Three strictly correlated electrons in a dot of 11 squares

In the continuous plane, the density ρ is constant on unit squares, listed with their lowest corners: A (1,0) 0.4, B (2,0) 0.1, C (0,1) 0.1, D (1,1) 0.5, E (2,1) 0.45, F (3,1) 0.2, G (4,1) 0.2, H (1,2) 0.35, J (2,2) 0.15, K (3,2) 0.15, L (1,3) 0.4. Pairs at distance d repel with w = 1/√(d² + 1). V is the least mean repulsion of any plan, a joint distribution of the 3 positions with density ρ.

Bounds on V are rounded outwards (lower ones down, upper ones up), and the constant κ is rounded up. Gaps come from the printed numbers.

With ∫rρ = (6.4, 5.45) and ∫r²ρ = 29.300, the mean d² of a pair is at most (29.300 − 70.663/3) ≈ 5.746, which would need a fixed centre of mass. As w is falling and convex in d², V ≥ 1.155.

A plan on cell centres becomes a continuous one, with the same distances, when all particles slide together across their cells. This one gives V ≤ 1.360:
probability | cells | d² | repulsion, rounded
0.05 | AEL | 2, 9, 5 | 0.577 + 0.316 + 0.408 = 1.301
0.2 | AFH | 5, 4, 5 | 0.408 + 0.447 + 0.408 = 1.263
0.05 | AGH | 10, 4, 10 | 0.302 + 0.447 + 0.302 = 1.051
0.1 | AHK | 4, 8, 4 | 0.447 + 0.333 + 0.447 = 1.227
0.05 | BCJ | 5, 4, 5 | 0.408 + 0.447 + 0.408 = 1.263
0.05 | BDK | 2, 5, 5 | 0.577 + 0.408 + 0.408 = 1.393
0.05 | CEG | 4, 16, 4 | 0.447 + 0.243 + 0.447 = 1.137
0.35 | DEL | 1, 4, 5 | 0.707 + 0.447 + 0.408 = 1.562
0.1 | DGJ | 9, 2, 5 | 0.316 + 0.577 + 0.408 = 1.301

For a lower bound, take any plan and round each coordinate up or down at random, independently and without bias, to a mesh of spacing h. That adds a variance of h²/6 on average, so if w″ ≤ κ the repulsion rises by at most κh²/6 for each pair and axis, or κh² in all. Here w″ peaks at d² = 1.5, and κ = 0.203 suffices. Whatever the plan, each cell's weight goes equally to its corners, giving node occupations m. So for any potential u on the nodes, the rounded plan costs at least the mesh bound, Σmu + min(repulsion − Σu), minimized over all their configurations. For h = 1, with an optimal u rounded:
y = 0, x = 1, 2, 3: m = 0.1, 0.125, 0.025; u = 0.182, 0.228, 0.171
y = 1, x = 0, 1, 2, 3, 4, 5: m = 0.025, 0.25, 0.3625, 0.1875, 0.1, 0.05; u = 0.15, 0.385, 0.542, 0.389, 0.182, 0
y = 2, x = 0, 1, 2, 3, 4, 5: m = 0.025, 0.2375, 0.3625, 0.2375, 0.1375, 0.05; u = 0.182, 0.508, 0.689, 0.49, 0.215, 0.018
y = 3, x = 1, 2, 3, 4: m = 0.1875, 0.225, 0.075, 0.0375; u = 0.324, 0.452, 0.307, 0.125
y = 4, x = 1, 2: m = 0.1, 0.1; u = 0.137, 0.183
Rounded down, Σmu is 1.1825 and the minimum is 0.0367, with particles at (2, 1), (5, 1) and (2, 3).

Finer meshes, with upper bounds from sliding plans across cells of side h (the best of which stands for V in gap/V), give
h | nodes | mesh bound | κh², rounded up | V ≥ | V ≤ | gap/V | time
1 | 21 | 1.219 | 0.203 | 1.016 | 1.360 | 27% | 0.02 s
1/2 | 63 | 1.261 | 0.051 | 1.210 | 1.295 | 6.6% | 0.06 s
1/3 | 127 | 1.270 | 0.023 | 1.247 | 1.286 | 3.0% | 0.3 s
1/4 | 213 | 1.2737 | 0.0127 | 1.2610 | 1.2822 | 1.7% | 1 s
1/6 | 451 | 1.2760 | 0.0057 | 1.2703 | 1.2798 | 0.74% | 10 s

Averages over the finest plan (uncertified):
one electron in | the others' centre | nearest neighbour
A, around (1.5, 0.5) | (2.3, 2.3) | 1.7
B, around (2.5, 0.5) | (1.9, 2.3) | 1.8
C, around (0.5, 1.5) | (2.6, 1.9) | 1.8
D, around (1.5, 1.5) | (2.5, 2.0) | 1.6
E, around (2.5, 1.5) | (1.7, 2.1) | 1.6
F, around (3.5, 1.5) | (1.5, 2.1) | 1.9
G, around (4.5, 1.5) | (1.7, 1.8) | 2.6
H, around (1.5, 2.5) | (2.8, 1.3) | 1.7
J, around (2.5, 2.5) | (1.9, 1.2) | 1.7
K, around (3.5, 2.5) | (1.6, 1.3) | 2.0
L, around (1.5, 3.5) | (2.1, 1.3) | 2.1